Order of two Bloch levels at k = (1/2, 1/2, 0) in a body-centred tetragonal lattice with space group I4₁/amd

A particle in the infinite continuum has H = −∇² + V, with

V = −0.2 C₁
C₁ = cos x cos z − sin y sin z

The coordinates are the phases bᵢ·r of the conventional cell's reciprocal basis, so ∇² = ∂x² + ∂y² + 0.75∂z², with energies in units of ħ²b₁²/2m. Reciprocal vectors G = (h, j, l) have integer entries with h + j + l even, and |G|² = h² + j² + 0.75l².

At Bloch vector k = (1/2, 1/2, 0), sector A is even under (x, y, z) → (−y + π/2, −x + 3π/2, z + π/2), and odd under (−x, −y, −z). Sector B is odd under (−y + π/2, −x + 3π/2, z + π/2) and (−x, −y, −z). Bound their lowest levels, E_A and E_B, and Δ = E_B − E_A.

Bounds and percentage ranges are rounded outwards (lower limits down, upper ones up). Percentages, and bounds on Δ for this V, come from the printed numbers.

Term by term V ≥ −(0.2×2) = −0.4, and subdividing the cell proves V ≥ v = −0.283.

Sector A has symmetrized waves of kinetic energy 0.5, 1.25, 2.5, …, of which seven are needed.

function | kinetic energy t | mean square
f₁ = sin(x/2 + y/2) | 0.5 | 1/2
f₂ = sin(x/2 − y/2 + z) | 1.25 | 1/2
f₃ = sin(3x/2 − y/2) + sin(x/2 − 3y/2) | 2.5 | 1
f₄ = sin(3x/2 + y/2 + z) − sin(x/2 + 3y/2 − z) | 3.25 | 1
f₅ = sin(3x/2 + y/2 − z) + sin(x/2 + 3y/2 + z) | 3.25 | 1
f₆ = cos(x/2 + y/2) sin 2z | 3.5 | 1/4
f₇ = sin(3x/2 − y/2 + 2z) − sin(x/2 − 3y/2 + 2z) | 5.5 | 1

C₁f₁ = −(1/2) f₂ + (1/4) f₄ + (1/4) f₅
Vf₁ = 0.1 f₂ − 0.05 f₄ − 0.05 f₅
C₁f₂ = −(1/2) f₁ + (1/4) f₃ + (1/2) f₆ + (1/4) f₇
Vf₂ = 0.1 f₁ − 0.05 f₃ − 0.1 f₆ − 0.05 f₇

So f₁ has energy θ = 0.5, and squared couplings (after normalization) w₂ = 0.1² = 0.01, w₄ = 0.05²×2 = 0.005 and w₅ = 0.05²×2 = 0.005. Orthogonal to f₁ and f₂, H ≥ t + v ≥ 2.5 − 0.283 = 2.217. So E = 0.4828 is a lower bound if the Schur complement of H − E on f₁ and f₂ is nonnegative. Each other function lowers that by at most the product of its couplings over t + v − E, which leaves 1/2 × [[a, b], [b, c]], with
a = 0.0172 − 0.01/2.4842 ≥ 0.01317
c = 0.7672 − 0.005/1.7342 − 0.005/2.7342 − 0.005/4.7342 ≥ 0.76143
b = 0.1
As a > 0 and ac ≥ b², E_A ≥ 0.4828. From above, f₁ + u f₂ has energy (0.5 + 0.2 u + 1.25 u²)/(1 + u²), and u = −0.13 gives E_A ≤ 0.4869.

Sector B starts at t = 1.25, 2.5, 3.25, …, of which nine are needed.

function | t | mean square
g₁ = sin(x/2 − y/2 − z) | 1.25 | 1/2
g₂ = sin(3x/2 − y/2) − sin(x/2 − 3y/2) | 2.5 | 1
g₃ = sin(3x/2 + y/2 + z) + sin(x/2 + 3y/2 − z) | 3.25 | 1
g₄ = sin(3x/2 + y/2 − z) − sin(x/2 + 3y/2 + z) | 3.25 | 1
g₅ = sin(x/2 + y/2) cos 2z | 3.5 | 1/4
g₆ = sin(3x/2 − 3y/2 + z) | 5.25 | 1/2
g₇ = sin(3x/2 − y/2 − 2z) + sin(x/2 − 3y/2 − 2z) | 5.5 | 1
g₈ = sin(5x/2 − y/2 + z) + sin(x/2 − 5y/2 + z) | 7.25 | 1
g₉ = sin(5x/2 − y/2 − z) − sin(x/2 − 5y/2 − z) | 7.25 | 1

C₁g₁ = (1/4) g₂ − (1/2) g₅ + (1/4) g₇
Vg₁ = −0.05 g₂ + 0.1 g₅ − 0.05 g₇
C₁g₂ = (1/2) g₁ + (1/4) g₃ − (1/4) g₄ − (1/2) g₆ + (1/4) g₈ + (1/4) g₉
Vg₂ = −0.1 g₁ − 0.05 g₃ + 0.05 g₄ + 0.1 g₆ − 0.05 g₈ − 0.05 g₉

Here θ = 1.25, and w₂ = 0.05²×2 = 0.005, w₅ = 0.1²/2 = 0.005 and w₇ = 0.05²×2 = 0.005. Keeping g₁ and g₂, with E = 1.2422 below 3.25 − 0.283:
a = 0.0078 − 0.005/1.9748 − 0.005/3.9748 ≥ 0.00401
c = 2.5156 − 0.01/1.7248 − 0.01/3.7248 − 0.01/5.7248 ≥ 2.50537
b = −0.1
As a > 0 and ac ≥ b², E_B ≥ 1.2422. From above, g₁ + u g₂ has energy (1.25 − 0.2 u + 5 u²)/(1 + 2 u²), and u = 0.04 gives E_B ≤ 1.2461.

So far 0.7553 ≤ Δ ≤ 0.7633, which already puts A lower. Now let P project on a sector's n functions of least kinetic energy, listed above or not. Ritz's upper bound ignores the rest. Schur's lower bound keeps the couplings to them, but lowers V to −0.283 among them. Aronszajn's lowers W = V + 0.283 ≥ 0 to WP(PWP)⁻¹PW, and also bounds the second level, which Temple's inequality needs.

sector | n | Ritz (upper) | Schur | Aronszajn | Temple | (upper − best lower)/splitting | time
A | 1 | 0.500 | 0.475 | 0.477 | 0.461 | 3.0% | 4 ms
A | 3 | 0.4869 | 0.4828 | 0.4829 | 0.4738 | 0.53% | 4 ms
A | 7 | 0.483273 | 0.483246 | 0.483246 | 0.483107 | 0.0036% | 4 ms
A | 16 | 0.48324818 | 0.48324779 | 0.48324779 | 0.48324385 | 5.1×10⁻⁵% | 4 ms
B | 1 | 1.2500 | 1.2410 | 1.2413 | 1.2348 | 1.1% | 4 ms
B | 4 | 1.2461 | 1.2422 | 1.2422 | 1.2380 | 0.51% | 4 ms
B | 9 | 1.2426231 | 1.2426172 | 1.2426172 | 1.2425940 | 0.00078% | 4 ms

Hence 0.75936902 ≤ Δ ≤ 0.75937531, and A is lower. Among all the levels at this k (uncertified), E_A is shared by bands 1 and 2 and E_B is shared by bands 3 and 4.

First-order perturbation theory gives Δ = 0.75. Second order gives 0.5 − 0.01/0.75 − 0.01/2.75 ≈ 0.4830303 for A, which is provably too low, by about 0.029% of |Δ|. For B it gives 1.25 − 0.005/1.25 − 0.005/2.25 − 0.005/4.25 ≈ 1.2426013, which is provably too low, by 0.0020% to 0.0029% of |Δ|.

With λV in place of V, the two unrounded second-order sums predict Δ ≈ 0.75 + 0.009571 λ².

λ | predicted | certified Δ
−1 | 0.760 | [0.759, 0.760]
0.25 | 0.751 | [0.750, 0.751]
0.5 | 0.752 | [0.752, 0.753]
1 | 0.760 | [0.759, 0.760]
2 | 0.788 | [0.785, 0.786]
4 | 0.903 | [0.867, 0.868]